Completing the square for LiH₆⁸⁺ as a capped trigonal prism

Nuclei 1–3 (charge 1) are at height z = 0.32, 0.48 from the z axis, at azimuths 0°, 120° and 240°; nuclei 4–6 (charge 1) are at height z = −0.32, 0.48 from the z axis, at azimuths 0°, 120° and 240°; nucleus 7 (charge 3) is at (0,0,1.28). They are held fixed. An electron in ℝ³, at distances r₁, …, r₇ from them, has H = −½Δ − 1/r₁ − … − 1/r₆ − 3/r₇ in atomic units. We bound its ground energy E from below by an inequality that holds point by point.

Bounds are rounded outwards (lower ones down, upper ones up). Gaps, and the percentages of them closed, come from the printed numbers.

For any real vector field F, ‖∇ψ + Fψ‖² ≥ 0 shows that E is at least the infimum of W = V + ½div F − ½|F|², V being H's potential. With unit vectors uᵢ pointing away from the nuclei, div uᵢ = 2/rᵢ. So F = u₁ + u₂ + u₃ + u₄ + u₅ + u₆ + 3u₇ cancels V exactly, but reaches |F| = 9 far away and proves only E ≥ −40.5.

The point group C₃v makes the sites within {1–3} and {4–6} equivalent. The distances are
site | to 1 | to 2 | to 3 | to 4 | to 5 | to 6 | to 7
1 | 0 | 0.831 | 0.831 | 0.64 | 1.05 | 1.05 | 1.07
4 | 0.64 | 1.05 | 1.05 | 0 | 0.831 | 0.831 | 1.67
7 | 1.07 | 1.07 | 1.07 | 1.67 | 1.67 | 1.67 | 0

Keep those cusps but let F = Σ fᵢuᵢ weaken with tᵢ = rᵢ/(rᵢ + 0.8). Then V + ½div F = Σ [(fᵢ − Zᵢ)/rᵢ + ½uᵢ·∇fᵢ], Zᵢ being the charges. Tuning the coefficients, and then searching among round ones nearby, gives
f₁ = 1 − 3t₁ − 4.7t₁² − 1.2t₁(t₂+t₃) + 1.6t₁t₄ − 0.7t₁(t₅+t₆) + 4.6t₁t₇,
f₄ = 1 − t₄ − 2.2t₄² + 0.2t₄t₁ + 2.3t₄(t₂+t₃) + 1.8t₄(t₅+t₆) − 2.4t₄t₇,
f₇ = 3 − 3.2t₇² + 2.4t₇(t₁+t₂+t₃) − 0.5t₇(t₄+t₅+t₆),
and the others by symmetry. Far away every t is 1, so Σ fᵢ = 3×(−4.3) + 3×3.8 + 5.5 = 4 and W = −8. At some nearer points, in floating point, with W from the two rounded columns before it:
point | all tᵢ | all fᵢ | V + ½div F | ½F² | W
centroid | 0.38 0.38 0.38 0.46 0.46 0.46 0.58 | −0.14 −0.14 −0.14 1.05 1.05 1.05 3.13 | −9.756 | 0.267 | −10.023
midway 1–4 | 0.29 0.53 0.53 0.29 0.53 0.53 0.63 | 0.15 −0.73 −0.73 1.35 0.88 0.88 3.33 | −7.542 | 1.289 | −8.831
midway 1–2 | 0.34 0.34 0.47 0.49 0.49 0.55 0.55 | −0.02 −0.02 −0.57 1.20 1.20 0.94 3.14 | −9.419 | 0.485 | −9.904
midway 4–5 | 0.49 0.49 0.55 0.34 0.34 0.47 0.67 | −0.70 −0.70 −0.85 1.20 1.20 0.97 3.63 | −7.409 | 2.090 | −9.499
midway 1–5 | 0.40 0.40 0.50 0.40 0.40 0.50 0.62 | −0.22 −0.22 −0.58 1.15 1.15 0.89 3.29 | −8.848 | 0.855 | −9.703
At a nucleus W stays finite, but can depend on the direction of approach: −9.18 ± 0.66 at 1, −7.71 ± 1.91 at 4 and −8.53 ± 1.09 at 7. The lowest value that a search finds is −10.025, at the distances 1.6, 1.6, 1.6, 2.3, 2.3, 2.3, 0.60 from the nuclei. Points prove nothing between them, so interval arithmetic covers space, up to symmetry, with about 200000 boxes, and proves W ≥ −10.03 in all of them and beyond. Hence E ≥ −10.03.

W is concave in the coefficients, so tuning them is a convex problem. The proved floors below come from unrounded coefficients, tuned with a penalty on their size and a margin far away to spare boxes; the last column is the optimum without those, on sample points and uncertified. If ten million boxes give no proof, the penalty is raised, and the table counts only the last try. Gaps are measured from the top of −9.706 ≤ E ≤ −9.678, which 14 Sturmian shells give in 2.0 s.
terms in fᵢ | coefficients | E ≥ | gap/(−E) | boxes | time | optimum
tᵢ | 3 | −14 | 45% | 2000 | 0.7 s | −13.9
up to tᵢ² | 6 | −12 | 24% | 20000 | 0.6 s | −11.9
up to tᵢ⁴ | 12 | −10.62 | 9.7% | 100000 | 1.3 s | −10.59
up to tᵢ², tᵢtⱼ | 16 | −9.87 | 2.0% | 5000000 | 53 s | −9.85
up to tᵢ³, tᵢtⱼ | 19 | −9.84 | 1.7% | 2000000 | 22 s | −9.80
up to tᵢ⁴, tᵢtⱼ, tᵢ²tⱼ, tᵢtⱼ² | 42 | −9.776 | 1.0% | 3000000 | 34 s | −9.728

From the optimum −11.9, two more powers of tᵢ close 59% of the gap, and the products tᵢtⱼ instead close 92%. Leaving out one product and its symmetric partners lowers the optimum −9.85 to −10.09 for t₁t₇ (1.07 apart), −10.01 for t₄t₇ (1.67 apart), −9.93 for t₁t₄ (0.64 apart), −9.92 for t₄t₅ (0.831 apart), −9.90 for t₁t₅ (1.05 apart) and −9.89 for t₁t₂ (0.831 apart).